Bound states of a waveguide dead end with one lead

· · · · A · · ·
· · B C D E F ·
· · G · · · H →
I · J K L · · ·
M N O · P · · ·

A to P are unit squares. The arrow continues its row or column to infinity. With hard walls, bound the eigenvalues λₙ of −∇² below the continuum.

Bounds are rounded outwards (lower ones down, upper ones up). Gaps and binding energies come from the printed numbers.

The lead is 1 wide, so the continuum's edge is π² = 9.869604. Hersch's method gives each shared border its own number p, and adds p∫ψ² over that border to the energy on one side and −p∫ψ² on the other, which changes nothing in total. Each piece then separates into intervals with these Robin coefficients at their ends (∞ at walls), and λ₁ is at least the lowest piece's level. The table gives each interval's two coefficients and its ground state, with rounded constants and coordinates measured within the piece, and adds up the exact levels, each rounded down.

piece | x ends: ground state | y ends: ground state | level ≥
A | (∞, ∞): sin(πx) | (−1.9, ∞): sinh(1.80(1−y)) | 9.86 − 3.24 = 6.62
B | (∞, 1.7): sin(2.22x) | (−0.4, ∞): sin(1.26(1−y)) | 4.94 + 1.59 = 6.53
C | (−1.7, −0.3): cosh(1.83(1−x) − 0.17) | (∞, ∞): sin(πy) | −3.34 + 9.86 = 6.52
D | (0.3, 1.6): cos(1.18x − 0.25) | (∞, 1.9): sin(2.27y) | 1.39 + 5.14 = 6.53
E | (−1.6, −0.5): cosh(1.77(1−x) − 0.29) | (∞, ∞): sin(πy) | −3.15 + 9.86 = 6.71
F | (0.5, ∞): sin(1.84(1−x)) | (0.4, ∞): sin(1.79(1−y)) | 3.37 + 3.20 = 6.57
G | (∞, ∞): sin(πx) | (−1.7, 0.4): cosh(1.76(1−y) + 0.23) | 9.86 − 3.12 = 6.74
H | (∞, 1.81): sin(2.25x) | (∞, −0.4): sin(1.26y) | 5.05 + 1.59 = 6.64
I | (∞, ∞): sin(πx) | (−1.9, ∞): sinh(1.80(1−y)) | 9.86 − 3.24 = 6.62
J | (∞, 1.7): sin(2.22x) | (0.4, 1.7): cos(1.25y − 0.31) | 4.94 + 1.55 = 6.49
K | (−1.7, 0.5): cosh(1.76(1−x) + 0.29) | (∞, ∞): sin(πy) | −3.09 + 9.86 = 6.77
L | (−0.5, ∞): sin(1.17(1−x)) | (1.9, ∞): sin(2.27(1−y)) | 1.35 + 5.14 = 6.49
M | (∞, −0.5): sin(1.17x) | (∞, 1.9): sin(2.27y) | 1.35 + 5.14 = 6.49
N | (0.5, −1.7): cosh(1.76x + 0.29) | (∞, ∞): sin(πy) | −3.09 + 9.86 = 6.77
O | (1.7, ∞): sin(2.22(1−x)) | (∞, −0.4): sin(1.26y) | 4.94 + 1.59 = 6.53
P | (∞, ∞): sin(πx) | (∞, −1.9): sinh(1.80y) | 9.86 − 3.24 = 6.62

The lead at H, with p = −1.81, has π² − 1.81² ≥ 6.59. So λ₁ ≥ 6.49.

Cutting off a lead 1.5 widths down with a Robin wall of coefficient κ leaves a tail that costs at least its threshold minus κ². So λₙ is at least the smaller of that and the cut region's n-th level, which finite elements bound by Lehmann–Goerisch. The same functions, with tails that decay at the rate κ, give upper bounds. Binding is the edge minus the upper bound.

n | κ | lower | upper | binding/edge | gap/binding
1 | 1.508 | 7.59387 | 7.59398 | 23.1% | 0.0048%
2 | 1.386 | 7.94594 | 7.94605 | 19.5% | 0.0057%
3 | 1.114 | 8.62642 | 8.62660 | 12.6% | 0.014%
4 | 0.7705 | 9.27546 | 9.27564 | 6.02% | 0.030%
5 | 0.6081 | 9.49936 | 9.49960 | 3.75% | 0.065%
6 | 0.3266 | 9.76242 | 9.76282 | 1.08% | 0.37%

Neumann cuts at the arrows' tails leave level 7 at or above 11.16, so exactly six levels lie below the edge. The maps give the trial probabilities in percent (uncertified), with the sign of ψ, or ± where both signs matter.

n = 1, with under 1% in the lead (rounding makes the sum 98%):
 ·  ·  ·  · <1  ·  ·
 ·  ·  1 <1 <1 <1 <1
 ·  ·  8  ·  ·  · <1
<1  · 51 14  2  ·  ·
<1  4 18  · <1  ·  ·

n = 2, with 1% in the lead:
  ·   ·   ·   · +11   ·   ·
  ·   ·  +2 +11 +53 +13  +5
  ·   ·  <1   ·   ·   ·  +3
 <1   ·  −1  <1  <1   ·   ·
 <1  <1  <1   ·  <1   ·   ·

n = 3, with 13% in the lead:
  ·   ·   ·   ·  −2   ·   ·
  ·   ·  −2  −3  −7  +5 +32
  ·   ·  <1   ·   ·   · +36
 <1   ·  <1  <1  <1   ·   ·
 <1  <1  <1   ·  <1   ·   ·

n = 4, with under 1% in the lead:
  ·   ·   ·   ·  <1   ·   ·
  ·   ·  −6  −2  +1  <1  <1
  ·   ·  −5   ·   ·   ·  <1
 +9   ·  ±2  −3  −5   ·   ·
+34 +24  +8   ·  −1   ·   ·

n = 5, with 1% in the lead:
  ·   ·   ·   ·  −1   ·   ·
  ·   · +32  +9  −3  −1  <1
  ·   · +14   ·   ·   ·  +1
 <1   ·  ±1  −9 −21   ·   ·
 +1  <1  <1   ·  −6   ·   ·

n = 6, with under 1% in the lead:
  ·   ·   ·   ·  <1   ·   ·
  ·   · +11  +4  −1  −1  <1
  ·   ·  +2   ·   ·   ·  <1
 +5   ·  −5  +7 +30   ·   ·
+16  +4  −4   · +10   ·   ·